Classical Heisenberg spins on the honeycomb bilayer, with J₁, J₁′, J₂, J₃ and J₄

The infinite honeycomb bilayer consists of the integer points (x, y, z) with z = 0 or 1 and x − y not divisible by 3, with metric R² = x² + xy + y² + z². Each site has a classical unit vector S in three dimensions, and H = Σ J Sᵢ·Sⱼ, counting each pair once, with couplings labelled by symmetry class.

class | R² | example | pairs per site
1 | 1 | (1,0,0) to (0,1,0), Δz = 0 | 3/2
1′ | 1 | (1,0,0) to (1,0,1), Δz = ±1 | 1/2
2 | 2 | (0,1,0) to (1,0,1) | 3/2
3 | 3 | (2,0,0) to (0,1,0) | 3
4 | 4 | (0,1,0) to (2,0,1), Δz = ±1 | 3

Bound the ground-state energy per site, E₀, for (J₁, J₁′, J₂, J₃, J₄) = (4, 4, 1, 2, 1), (6, −1, 3, 2, −1), (−12, 5, 2, 3, 2) and (−5, 4, −1, 2, 1).

Upper bounds given as decimals are rounded up. Gaps come from the printed bounds.

The Luttinger–Tisza method relaxes |S| = 1 on every site to ⟨|S|²⟩ = 1 on average. The energy is then a quadratic form in Fourier modes, so E₀ ≥ min λ(k), where λ is the lowest eigenvalue of Λ = ½ Σ J e^(ik·r), summed over the separations r from one sublattice to another. Here k·r = ux + vy, and the sublattices are those of (0,1,0), (0,1,1), (1,0,0) and (1,0,1). The nonzero upper entries are
Λ₁₁ = Λ₂₂ = Λ₃₃ = Λ₄₄ = J₃(cos(2u−v) + cos(u+v) + cos(u−2v))
Λ₁₂ = Λ₃₄ = (1/2)J₁′ + J₄(cos(2u−v) + cos(u+v) + cos(u−2v))
Λ₁₃ = Λ₂₄ = (1/2)J₁(e^(i(u−v)) + e^(iv) + e^(−iu))
Λ₁₄ = Λ₂₃ = (1/2)J₂(e^(i(u−v)) + e^(iv) + e^(−iu))

Symmetric points of the zone, with some exact eigenvalues, are:
k₁ = (0°, 0°): (3J₁ − J₁′ − 3J₂ + 6J₃ − 6J₄)/2, (3J₂ + 6J₃ − 3J₁ − J₁′ − 6J₄)/2, (J₁′ + 6J₃ + 6J₄ − 3J₁ − 3J₂)/2, (3J₁ + J₁′ + 3J₂ + 6J₃ + 6J₄)/2
k₂ = (120°, 0°): (J₁′ − 3J₃ − 3J₄)/2 (×2), (3J₄ − J₁′ − 3J₃)/2 (×2)
k₃ = (120°, 60°): (J₁′ − J₁ − J₂ − 2J₃ − 2J₄)/2, (J₁ + J₁′ + J₂ − 2J₃ − 2J₄)/2, (J₁ − J₁′ − J₂ − 2J₃ + 2J₄)/2, (J₂ + 2J₄ − J₁ − J₁′ − 2J₃)/2

For (4, 4, 1, 2, 1), in terms of each class's mean C = ⟨Sᵢ·Sⱼ⟩, the energy per site is E = 6C₁ + 2C₁′ + (3/2)C₂ + 6C₃ + 3C₄ ≥ −37/2. A squared sum of the spins a, b, c, … of a cluster is never negative, and averaging it over the cluster's symmetry images constrains these means. Brackets give the classes of its pairs.
On the centred triangle a (1,−1,0), b (1,0,0), c (2,0,0), d (0,1,0) [ab, bc, bd in class 1; ac, ad, cd in 3], ⟨|2a + 3b + 2c + 2d|²⟩ = 21 + 36C₁ + 24C₃, so L₁ = 7 + 12C₁ + 8C₃ ≥ 0.
On the 6-site cluster a (1,−1,0), b (2,0,0), c (0,1,0), d (1,−1,1), e (2,0,1), f (0,1,1) [ad, be, cf in 1′; ab, ac, bc, de, df, ef in 3; ae, af, bd, bf, cd, ce in 4], ⟨|a + b + c + d + e + f|²⟩ = 6 + 6C₁′ + 12C₃ + 12C₄, so L₂ = 1 + C₁′ + 2C₃ + 2C₄ ≥ 0.
On a (1,−1,0), b (1,0,0), c (2,0,0), d (0,1,0), e (1,−1,1), f (1,0,1), g (2,0,1), k (0,1,1) [ab, bc, bd, ef, fg, fk in 1; ae, bf, cg, dk in 1′; af, be, bg, bk, cf, df in 2; ac, ad, cd, eg, ek, gk in 3; ag, ak, ce, ck, de, dg in 4], ⟨|a + b + c + d + e + f + g + k|²⟩ = 8 + 12C₁ + 8C₁′ + 12C₂ + 12C₃ + 12C₄, so L₃ = 2 + 3C₁ + 2C₁′ + 3C₂ + 3C₃ + 3C₄ ≥ 0. So E + 37/8 = (3/8)L₁ + (3/4)L₂ + (1/2)L₃ + (1/4)(1 + C₁′) ≥ 0.
In floating point, λ = −7/2, −7/2, −9/2 at the symmetric points. The least found is −37/8, at k = (70°, −10.3°).
Coplanar spins at azimuth k·r + φ on the site at r (one φ for each sublattice), with k = (0°, −75.5°), φ = (0°, 180°, 180°, 0°), all at polar angle 90° (as whenever none is given), have C = (−0.50025, −1, 0.50025, −0.12462, 0.12462) and E ≤ −4.6249. So −37/8 ≤ E₀ ≤ −4.6249. Relative to the size of the upper bound, the gaps were 300% (bonds) and 0.0022% (squares, at the level of rounding). The lower bound used only ⟨|S|²⟩ = 1, so it holds for every mode. The uniform mode has eigenvalue 37/2, so at magnetization M, E ≥ −37/8 + (185/8)M², and a field h ≥ 185/4, which adds −hM, saturates the spins.

For (6, −1, 3, 2, −1), E = 9C₁ − (1/2)C₁′ + (9/2)C₂ + 6C₃ − 3C₄ ≥ −23.
On (1,0,0), (2,0,0), (0,1,0) [ab, ac in 1; bc in 3], ⟨|2a + b + c|²⟩ = 6 + 8C₁ + 2C₃, so L₄ = 3 + 4C₁ + C₃ ≥ 0.
On the rectangle a (2,0,0), b (0,1,0), c (2,0,1), d (0,1,1) [ac, bd in 1′; ab, cd in 3; ad, bc in 4], ⟨|a + b − c − d|²⟩ = 4 − 4C₁′ + 4C₃ − 4C₄, so L₅ = 1 − C₁′ + C₃ − C₄ ≥ 0.
On the tetrahedron a (1,0,0), b (2,0,0), c (0,1,0), d (1,0,1) [ab, ac in 1; ad in 1′; bd, cd in 2; bc in 3], ⟨|a + b + c + d|²⟩ = 4 + 4C₁ + 2C₁′ + 4C₂ + 2C₃, so L₆ = 2 + 2C₁ + C₁′ + 2C₂ + C₃ ≥ 0. So E + 11 = L₄ + (11/4)L₅ + (9/4)L₆ + (1/2)(1 + C₁) + (1/4)(1 − C₄) ≥ 0.
Here λ = −11, −4, −6 at the symmetric points. The least found is −11, at k₁.
Collinear spins with k = (0°, 0°), φ = (0°, 0°, 180°, 180°) have C = (−1, 1, −1, 1, 1) and E = −11. So E₀ = −11. The gaps were 109% (bonds) and 0 (squares).

For (−12, 5, 2, 3, 2), E = −18C₁ + (5/2)C₁′ + 3C₂ + 9C₃ + 6C₄ ≥ −77/2.
On the sites of L₄, ⟨|2a − b − c|²⟩ = 6 − 8C₁ + 2C₃, so L₇ = 3 − 4C₁ + C₃ ≥ 0.
On the square a (1,0,0), b (0,1,0), c (1,0,1), d (0,1,1) [ab, cd in 1; ac, bd in 1′; ad, bc in 2], ⟨|b + c − a − d|²⟩ = 4 − 4C₁ − 4C₁′ + 4C₂, so L₈ = 1 − C₁ − C₁′ + C₂ ≥ 0. So E + 41/2 = 3L₂ + 3L₇ + (1/2)L₈ + (11/2)(1 − C₁) + (5/2)(1 + C₂) ≥ 0.
Here λ = −41/2, −5, −21/2 at the symmetric points. The least found is −41/2, at k₁.
Collinear spins with k = (0°, 0°), φ = (0°, 180°, 0°, 180°) have C = (1, −1, −1, 1, −1) and E = −41/2. So E₀ = −41/2. The gaps were 88% (bonds) and 0 (squares).

For (−5, 4, −1, 2, 1), E = −(15/2)C₁ + 2C₁′ − (3/2)C₂ + 6C₃ + 3C₄ ≥ −20.
On the sites of L₁, L₉ = ⟨|a − 2b + c + d|²⟩ = 7 − 12C₁ + 6C₃ ≥ 0.
On a (1,−1,0), b (1,0,0), c (2,0,0), d (0,1,0), e (1,−1,1), f (2,0,1), g (0,1,1) [ab, bc, bd in 1; ae, cf, dg in 1′; be, bf, bg in 2; ac, ad, cd, ef, eg, fg in 3; af, ag, ce, cg, de, df in 4], L₁₀ = ⟨|2a − 2b + 2c + 2d + e + f + g|²⟩ = 19 − 24C₁ + 12C₁′ − 12C₂ + 30C₃ + 24C₄ ≥ 0. So E + 11/2 = (3/8)L₉ + (1/8)L₁₀ + (1/2)(1 + C₁′) ≥ 0.
Here λ = −5, −7/2, −5 at the symmetric points. The least found is −11/2, at k = (60°, 0°).
Coplanar spins with k = (0°, −60°), φ = (0°, 180°, 0°, 180°) have C = (2/3, −1, −2/3, 1/6, −1/6) and E = −11/2. So E₀ = −11/2. The gaps were 264% (bonds) and 0 (squares).